Is there a gap in a qubit chain with the moves 0100 ↔ 0101 ↔ 0111 and 1001 ↔ 1011?

Each site of an infinite chain has the states |0⟩, |1⟩, and H = Σhᵢ, where hᵢ acts on 4 consecutive sites as 3P₁ + P₂ + (1/2)P₃, with orthogonal projectors on
P₁: 3|0100⟩ − |0101⟩ + 2|0111⟩
P₂: |1001⟩ − 3|1011⟩
P₃: the span of |0011⟩, |1100⟩
Bound Δ, the infimum of the positive spectrum over all finite defects and domain walls between zero-energy states.

All bounds are rounded outwards (lower ones down, upper ones up). The percentage width comes from the printed bounds, as does the percentage after “at least”, which is rounded down.

Up to period 3, the repeating patterns on which no term acts are 0 and 1.

Upper bounds. H maps a finite defect in such patterns only to other shapes and positions of it, and any positive level among these is at least Δ. A search of hundreds of defects for low levels gave these examples:
- …111 000… cannot move. On it H = 1/2.
- …000 1 000… reaches more than 1000 shapes. Keeping 3, 10, 40, 200, 1000 of them, always adding the narrowest neighbour (widths up to 3, 7, 9, 11, 13), and minimizing ⟨H²⟩/⟨H⟩, which ignores zero modes, gives Δ ≤ 0.613, 0.548, 0.510, 0.489, 0.472.

On 5 sites, h₁+h₂ splits the strings on which it acts into connected classes. Those with the lowest nonzero levels are:
00011 (and 4 more with this spectrum): 1/2
00100 00101 00111: [[27,−9,18], [−9,3,−6], [18,−6,19]]/14, characteristic polynomial x(14x² − 49x + 15), eigenvalues 0, (49 − √1561)/28, (49 + √1561)/28
01001 01011 01111: [[71,−33,45], [−33,39,−15], [45,−15,30]]/35, characteristic polynomial x(35x² − 140x + 78), eigenvalues 0, (70 − √2170)/35, (70 + √2170)/35
10010 10110: [[1,−3], [−3,9]]/10, eigenvalues 0, 1
10011 10100 10101 10111: [[42,0,0,−21], [0,135,−45,90], [0,−45,15,−30], [−21,90,−30,123]]/70, characteristic polynomial x(28x³ − 126x² + 117x − 27), eigenvalues 0, 0.357, 0.809, 3.33
11001 11011: [[6,−3], [−3,9]]/10, characteristic polynomial 20x² − 30x + 9, eigenvalues (15 − 3√5)/20, (15 + 3√5)/20

On 7 sites, h₁+h₂+h₃+h₄ has these lowest classes:
0001001 0001011 0001111 (and 1 more with this spectrum): [[142,−66,90], [−66,78,−30], [90,−30,95]]/70, characteristic polynomial 70x³ − 315x² + 266x − 48, eigenvalues 0.251, 0.791, 3.46
the 9 strings connected to 0010000: eigenvalues 0, 0.335, 0.384, 0.568, 0.674, …
the 9 strings connected to 0100000: eigenvalues 0 (×2), 0.150, 0.317, 0.488, 2.38, …
the 15 strings connected to 0100001: eigenvalues 0.0121, 0.177, 0.284, 0.351, …
1001000 1001010 1001110 1010010 1010110 1011000 1011010 1011110: [[142,−45,90,0,0,−21,0,0], [−45,22,−30,0,0,0,−21,0], [90,−30,102,0,0,0,0,−21], [0,0,0,142,−66,0,0,90], [0,0,0,−66,78,0,0,−30], [−21,0,0,0,0,98,0,0], [0,−21,0,0,0,0,63,0], [0,0,−21,90,−30,0,0,123]]/70, eigenvalues 0.00310, 0.257, 0.456, 0.967, …
the 16 strings connected to 1001001: eigenvalues 0, 0.252, 0.355, 0.414, 0.683, …

Lower bounds. Let εₘ be the least nonzero level of m consecutive terms with open ends. Terms more than 3 apart commute, so their products are ≥ 0, and ‖h‖ ≤ 3. Squaring the block and adding its translates, as Knabe did, then gives Δ ≥ (mεₘ − 3² × 3)/(m − 3), which no length below makes positive. More flexibly, a semidefinite program makes Σᵢⱼhᵢhⱼ/(m − |i − j|) − γΣhᵢ/m + Y⊗1 − 1⊗Y ≥ 0 on the block, where Y acts on the excited states of m − 1 terms, within each class of strings that they connect. Over all translates Y cancels and only distant products are missing, so H² ≥ γH and Δ ≥ γ.
m | largest matrix | εₘ ≥ | in the class of | unknowns in Y | γ | seconds
4 | 16 | 0.00310 | 1001000 | 110 | fails (≈ −0.75) | 0.1
5 | 33 | 0.00310 | 10010000 | 445 | 0.214 | 0.5
6 | 64 | 0.00310 | 100100000 | 1789 | 0.262 | 3
7 | 129 | 0.00310 | 1001000000 | 7120 | 0.262 | 80
8 | 256 | 0.00310 | 10010000000 | – | not run | 0.3

What mattered at m = 6. Each version of that inequality is limited by a worst block state (uncertified), whose products at distance 0, 1, … add up to about the best γ, in units of its energy. With Y = 0 it has 47, ≈0, <1, 53, ≈0, <1% of its energy on successive terms, whereas Y forces equal shares.
version | % of its energy in the leading parts of h | products by distance | γ
Y = 0 | P₁: 89, P₃: 11, the rest: <1 | 2.712, −0.008, −0.029, −4.777, 0.0003, 0.009 | none
no products beyond distance 3 | P₃: 51, P₂: 28, P₁: 21 | 1.171, −0.080, −0.196, −0.704 | 0.191
full | P₃: 73, P₂: 16, P₁: 11 | 0.865, −0.593, 0.015, −0.037, 0.012, 0.0001 | 0.262

So 0.262 ≤ Δ ≤ 0.472, a width of 44% of the upper bound. The level ε₈ ≤ 0.00311, with 34, 2, 64, ≈0, <1, ≈0, ≈0, ≈0% of its energy on successive terms, lies at least 98% below Δ: the ends put it inside the bulk gap.